Exactly solvable pieces for the SU(3) Heisenberg model on a modulated square lattice, J = (1/3, 1/2, 1/2, 1)

SU(3) spins, each with three colours, sit on an infinite square lattice with a periodic pattern of couplings. Its 2D cell has eight sites (A1 to A4, B1, B2, C, D), and B2(−1,0) is B2 shifted by (−1,0) cells. Each cell's 16 bonds form four symmetry classes:
class 1, J₁ = 1/3: A1–B1, A2–B2(−1,0), A3–B2, A4–B1 (making three-site paths)
class 2, J₂ = 1/2: A1–C(−1,−1), A2–C, A3–C, A4–C(0,−1) (making four-arm stars)
class 3, J₃ = 1/2: A1–D, A2–D(0,1), A3–D(1,1), A4–D (making four-arm stars)
class 4, J₄ = 1: A1–B2(−1,0), A2–B1, A3–B1, A4–B2 (making three-site paths)
H = Σ J Pᵢⱼ counts each bond once, and Pᵢⱼ swaps two sites' colours. Bound the ground-state energy per site, e.

Decimal bounds are rounded outwards (lower ones down, upper ones up). Gaps and percentages come from the printed numbers.

Let pₖ be the mean of ⟨P⟩ over class k. The classes have 1/2, 1/2, 1/2 and 1/2 bonds per site, so e = (1/6)p₁ + (1/4)p₂ + (1/4)p₃ + (1/2)p₄. An operator inequality on a small piece, averaged over its symmetry copies, constrains p₁, p₂, p₃ and p₄ in any state. Minimizing e under such constraints gives a lower bound. A piece's sites are numbered as listed. The sum C of all swaps within a set equals Σ (column − row) over the boxes of its Young diagram, which has at most three rows, and subsets' diagrams combine by the Littlewood–Richardson rule. Diagrams are given by row lengths, in the order of the C terms.

Single bonds allow −1 ≤ p₁, p₂, p₃, p₄ ≤ 1, so e ≥ −7/6, with the optimum p = (−1, −1, −1, −1).

Stars.
(a) On the three-arm star {A1, D, B2(−1,0), C(−1,−1)}, P₁₂+P₁₃+P₁₄ = C(1…4) − C(2…4) has minimum −2, at [2,1,1] [2,1] (C = −2, 0), and next −1, at [3,1] [3] (C = 2, 3). Its bonds 1–4 (class 2), 1–2 (class 3) and 1–3 (class 4) give p₂ + p₃ + p₄ ≥ −2, which the last optimum's −3 violates.
(b) The three-arm star {B1, A1, A2, A3} has the levels of (a). Its bonds 1–2 (class 1) and 1–3, 1–4 (class 4) give p₁ + 2p₄ ≥ −2, which the last optimum's −3 violates.
(c) On the four-arm star {B1, A1, A2, A3, A4}, P₁₂+P₁₃+P₁₄+P₁₅ = C(1…5) − C(2…5) has minimum −2, at [2,2,1] [2,2] (C = −2, 0) and [3,1,1] [3,1] (C = 0, 2), and next −1, at [4,1] [4] (C = 5, 6). Its bonds 1–2, 1–5 (class 1) and 1–3, 1–4 (class 4) give 2p₁ + 2p₄ ≥ −2, which the last optimum's −4 violates.
By (a), (b) and (c), e = (1/4)(p₂ + p₃ + p₄) + (1/12)(p₁ + 2p₄) + (1/24)(2p₁ + 2p₄) ≥ −1/2 − 1/6 − 1/12 = −3/4, now at p = (0, −1/2, −1/2, −1).

Complete multipartite pieces.
(d) On the square {A1, A4(−1,0), B2(−1,0), C(−1,−1)} (opposite corners first), P₁₃+P₁₄+P₂₃+P₂₄ = C(1…4) − C(3,4) − C(1,2) has minimum −2, at [2,1,1] [2] [1,1] (C = −2, 1, −1) and [2,2] [2] [2] (C = 0, 1, 1), up to swapping like groups of sites, and next 0, for example at [2,1,1] [1,1] [1,1] (C = −2, −1, −1). Its bonds 1–4, 2–4 (class 2) and 1–3, 2–3 (class 4) give 2p₂ + 2p₄ ≥ −2, which the last optimum's −3 violates.
The new optimum also rests on a piece of an earlier kind.
(e) The four-arm star {D, A1, A4, A2(0,−1), A3(−1,−1)} has the levels of (c). Its four bonds of class 3 give 4p₃ ≥ −2, which the last optimum's −2 just meets.
By (b), (c), (e) and (d), e = (1/12)(p₁ + 2p₄) + (1/24)(2p₁ + 2p₄) + (1/16)(4p₃) + (1/8)(2p₂ + 2p₄) ≥ −1/6 − 1/12 − 1/8 − 1/4 = −5/8, now at p = (0, 0, −1/2, −1).

Trial states give upper bounds.
A group of n sites, antisymmetrized in n colours, has P = −1 inside. Between groups of n and m sites with s colours in common, ⟨P⟩ = s/(nm).
Colour {A1, D} with 1,2, {A2, B1} with 2,3, {A3, C} with 1,3 and {A4, B2} with 2,3, and repeat in every cell. Then p₁ = (2 × 1/4 + 2 × 1/2)/4 = 3/8, p₂ = (−1 + 3 × 1/4)/4 = −1/16, p₃ = (−1 + 3 × 1/4)/4 = −1/16 and p₄ = (2 × (−1) + 2 × 1/4)/4 = −3/8, so e ≤ −5/32 = −0.15625.
Colour {A1, A4(−1,0), B2(−1,0)} with 1,2,3, {A2, A3, B1} with 1,2,3, {C} with 1 and {D} with 1, and repeat in every cell. Then p₁ = 1/3, p₂ = 1/3, p₃ = 1/3 and p₄ = −1, so e ≤ −5/18 < −0.2777.
Random colours have e = 7/18, and the second state gains 2/3 on that.

Each row keeps the pieces above it, except in the last column. Gaps run from the exact fractions above to the −5/18 of the second state, relative to that gain.
pieces added | inequalities kept for these pieces (the strongest for each left side) | e ≥ | gap | e ≥ from these and single bonds
single bonds | 8 | −1.1667 | 133% | −1.1667
stars | 17 | −0.7500 | 71% | −0.7500
complete multipartite pieces | 4 | −0.6250 | 52% | −0.7500
The last column also rests on:
  2p₁ + 2p₄ ≥ −2, from equal weights on the square {A1, A2, B1, B2(−1,0)} (opposite corners first)
  for complete multipartite pieces, e = (1/4)p₃ + (1/12)p₄ + (1/12)(2p₁ + 2p₄) + (1/8)(2p₂ + 2p₄) ≥ −1/4 − 1/12 − 1/6 − 1/4 = −3/4
Of the inequalities kept in all rows together, 15 aren't printed above, as no bound in the table needs them.

So −0.6250 ≤ e ≤ −0.2777. The second state leaves slack 1/3 in (b), 2/3 in (c), 10/3 in (e) and 2/3 in (d). Multiplied by 1/12, 1/24, 1/16 and 1/8, that is 8%, 8%, 60% and 24% of the gap of 25/72. With e ≤ −5/18, single bonds and the lettered inequalities force −0.500 ≤ p₃ ≤ 0.889; p₄ ≤ 0.528.

Varying J₁ alone also uses:
  4p₂ ≥ −2, from equal weights on the four-arm star {C, A2, A3, A4(0,1), A1(1,1)}
  2p₁ + 2p₃ ≥ −2, from equal weights on the square {A1, A4, B1, D} (opposite corners first)
The bound is then a broken line:
J₁ | optimal p | e ≥
0 to 1/2 | (0, 0, −1/2, −1) | −5/8
1/2 to 3/2 | (−1/2, −1/2, −1/2, −1/2) | −1/2 − (1/4)J₁
3/2 to 2 | (−1, −1/2, 0, 0) | −1/8 − (1/2)J₁